Temple and Schur bounds for Cu₄Gd as a ring of 5 with second-neighbour bonds

Sites 1, 2, 3, 4 are Cu²⁺ (s = 1/2); site 5 is Gd³⁺ (s = 7/2). H = Σ J Sᵢ·Sⱼ over 10 bonds (model values, cm⁻¹):
J = 30 on 1–3, 2–4
J = 20 on 1–4
J = 11 on 3–4
J = 10 on 1–2
J = −9 on 2–3
J = −4 on 1–5, 2–5, 3–5, 4–5
Bound E(S), the lowest energy of total spin S, and find the ground state's spin.

Bounds are rounded outwards (lower ones down, upper ones up), and the terms of Schur's sum are rounded up. Errors and differences come from the printed numbers.

With S(…) summing spins, H is H₀ = 30 S₁·S₃ + 30 S₂·S₄ + 10 S(1,3)·S(2,4) − 4 S(1,2,3,4)·S₅ plus V = 10 S₁·S₄ − 19 S₂·S₃ + S₃·S₄. If S(1,3), S(2,4) and S(1,2,3,4) have spins a, b and c, H₀ has Kambe's levels ε = 10 a(a+1) + 10 b(b+1) + 7 c(c+1) − 2 S(S+1) − 13.5. Piece by piece,
  S₄·S(1,3) ≥ −(1/2)×(1 + 1) = −1
  9 S₁·S₄ ≥ −9×(1/2)×(1/2 + 1) = −6.75
  −19 S₂·S₃ ≥ −19×(1/2)×(1/2) = −4.75
Pairs in several pieces get their full J: 9 + 1 = 10 on 1–4. So V ≥ −1 − 6.75 − 4.75 = −12.5.

By Weyl, a sector's nth level is at least its nth ε − 12.5; ρ is this bound for n = 2. Its first Kambe state has ⟨H⟩ = η ≥ E, where each bond of V adds J × projection factors × the dot product of the groups it joins. V's squared elements w to other states follow from 6j symbols, and only nonzero ones are listed. Temple gives E ≥ η − Σw/(ρ − η) if η < ρ. The Schur complement gives E ≥ L if L < ρ and Σ w/(ε − 12.5 − L) ≤ η − L.

S = 7/2, 6 multiplets: (a, b, c) = (0, 0, 0) at ε = −45, (0, 1, 1) at −11, (1, 0, 1) at −11, (1, 1, 0) at −5, …
  η = −45 + 0 + 0 + 0 = −45, and ρ = −23.5.
  To (1, 1, 0) at −5: w = (10 − 19 − 1)²×3/16 = 18.75
  Temple: E ≥ −45 − 18.75/21.5 ≥ −45.873.
  Schur: L = −45.666 works, as 18.75/28.166 ≤ 0.6657 ≤ 0.666.

S = 9/2, 4 multiplets: (a, b, c) = (0, 1, 1) at ε = −29, (1, 0, 1) at −29, (1, 1, 1) at −9, (1, 1, 2) at 19.
  η = −29 + 0 + 0 + 0 = −29. The lowest ε is degenerate, so Weyl's E ≥ −41.5 stands.

Diagonalization certifies −45.42209 ≤ E(7/2) ≤ −45.42208. Errors from that upper end, relative to η − E ≈ −45 + 45.42208 = 0.42208, with Schur and Ritz keeping the lowest Kambe states exactly:
  Weyl: ≥ −57.5 (2862%)
  Temple: ≥ −45.873 (107%)
  1 to 3 states: ≥ −45.666 (58%), ≤ −45 (100%)
  5 states: ≥ −45.42209 (<0.01%), ≤ −45.42208 (<0.01%)
Second-order perturbation theory, −45 − 18.75/40 ≈ −45.469, is too low by 11% of η − E.

For other spins Weyl gives E(11/2) ≥ −15.5 from (1, 1, 2), E(5/2) ≥ −9.5 from (0, 1, 1), E(3/2) ≥ 48.5 from (1, 1, 2). So S = 7/2 is lowest, by between −41.5 + 45.42208 = 3.92208 and −29 + 45.42209 = 16.42209 cm⁻¹.